The Neumann gap of a polyomino of 23 squares

· · A · · · B ·
· C D E F G H I
· · J K L M N ·
O P Q R · · S ·
T U V W · · · ·

With ∂ψ/∂n = 0 on the boundary of these 23 unit squares, the continuum −∇² has λ₁ = 0. Bound λ₂. Does the Payne–Weinberger bound for convex regions survive?

Bounds are rounded outwards (lower ones down, upper ones up). Widths and ratios come from the printed bounds.

Let m be the mean of ψ on a square. Over adjacent pairs, Σ(m − m′)² ≤ ∫|∇ψ|², and the variance within the squares is at most ∫|∇ψ|²/π². Adding the variances between and within them gives 1/λ₂ ≤ 1/a + 1/π², where a is the gap of the squares' graph Laplacian.

Dropping DJ, FL, GM, HN, QR, TU, UV and VW leaves a tree. Join every pair of squares by its path. By Cauchy–Schwarz, 23/a is at most the largest total length of the paths through one link.

link | smaller side | sizes | each side's summed distances to it | total length
EK | ABCDEFGHI | 9, 14 | 19, 35 | 9×14 + 14×19 + 9×35 = 707
JK | JOPQTUV | 7, 16 | 15, 41 | 7×16 + 16×15 + 7×41 = 639
JQ | OPQTUV | 6, 17 | 9, 57 | 6×17 + 17×9 + 6×57 = 597
EF | BFGHI | 5, 18 | 9, 54 | 5×18 + 18×9 + 5×54 = 522
FG | BGHI | 4, 19 | 5, 72 | 4×19 + 19×5 + 4×72 = 459
PQ | OPTU | 4, 19 | 4, 75 | 4×19 + 19×4 + 4×75 = 452
KL | LMNS | 4, 19 | 6, 53 | 4×19 + 19×6 + 4×53 = 402
GH | BHI | 3, 20 | 2, 91 | 3×20 + 20×2 + 3×91 = 373
LM | MNS | 3, 20 | 3, 72 | 3×20 + 20×3 + 3×72 = 336
DE | ACD | 3, 20 | 2, 63 | 3×20 + 20×2 + 3×63 = 289
OP | OT | 2, 21 | 1, 95 | 2×21 + 21×1 + 2×95 = 253
MN | NS | 2, 21 | 1, 92 | 2×21 + 21×1 + 2×92 = 247
KR | RW | 2, 21 | 1, 60 | 2×21 + 21×1 + 2×60 = 183
OT | T | 1, 22 | 0, 116 | 22 + 116 = 138
NS | S | 1, 22 | 0, 113 | 22 + 113 = 135
BH | B | 1, 22 | 0, 112 | 22 + 112 = 134
HI | I | 1, 22 | 0, 112 | 22 + 112 = 134
PU | U | 1, 22 | 0, 97 | 22 + 97 = 119
AD | A | 1, 22 | 0, 84 | 22 + 84 = 106
CD | C | 1, 22 | 0, 84 | 22 + 84 = 106
QV | V | 1, 22 | 0, 82 | 22 + 82 = 104
RW | W | 1, 22 | 0, 81 | 22 + 81 = 103

So a ≥ 23/707 and λ₂ ≥ 0.0324. The full Laplacian has the diagonal (1, 1, 1, 4, 3, 3, 3, 4, 1, 3, 4, 3, 3, 3, 2, 3, 4, 3, 1, 2, 3, 3, 2). With 0.106 taken off it, the pivots are 0.894, 0.894, 0.894, 1.66, 2.29, 2.46, 2.49, 2.37, 0.473, 2.10, 2.53, 1.73, 1.40, 0.562, 1.89, 2.37, 2.33, 0.177, −15.2, 1.23, 1.11, 1.10, 0.013. Only S's is negative, so a > 0.106 and λ₂ ≥ 0.104. From above, try a bilinear ψ with these corner values:

  ·   ·  −4  −5   ·   ·  22  22   ·
  ·  −6  −5  −3   3  11  19  22  23
  ·  −6  −6  −4   2  10  17  21  23
−19 −18 −12  −8  −2  10  18  20   ·
−20 −18 −15 −12 −11   ·  21  20   ·
−20 −19 −16 −14 −13   ·   ·   ·   ·

Summed from A to W, ∫|∇ψ|² = (12 + 36 + 4 + 30 + 222 + 390 + 352 + 88 + 16 + 208 + 312 + 640 + 340 + 58 + 16 + 144 + 148 + 352 + 24 + 16 + 60 + 52 + 30)/6 = 1775/3, ∫ψ² = (654 + 16272 + 1192 + 744 + 120 + 1716 + 7486 + 14086 + 17830 + 2128 + 480 + 1216 + 6976 + 13024 + 12664 + 9000 + 5044 + 2620 + 14052 + 13348 + 10434 + 7336 + 5640)/36 = 82031/18 and ∫ψ = −3/2. Without its mean, ψ gives λ₂ ≤ 0.130. On triangles of diameter h, Crouzeix–Raviart elements with Liu's correction, and conforming linear ones, give these lower and upper bounds:

h | edges | lower | upper | width/upper | time
1 | 154 | 0.112 | 0.131 | 15% | 10 ms
1/2 | 584 | 0.1174 | 0.1243 | 5.6% | 30 ms
1/4 | 2272 | 0.1193 | 0.1221 | 2.3% | 50 ms
1/8 | 8960 | 0.1201 | 0.1212 | 0.91% | 0.5 s (also bounding λ₃ to λ₆)

The farthest corners are 8 apart across and 4 in height. For a convex region, Payne and Weinberger would give λ₂ ≥ π²/80 = 0.123. Here that is false: it is 1.01 times the upper bound 0.1212.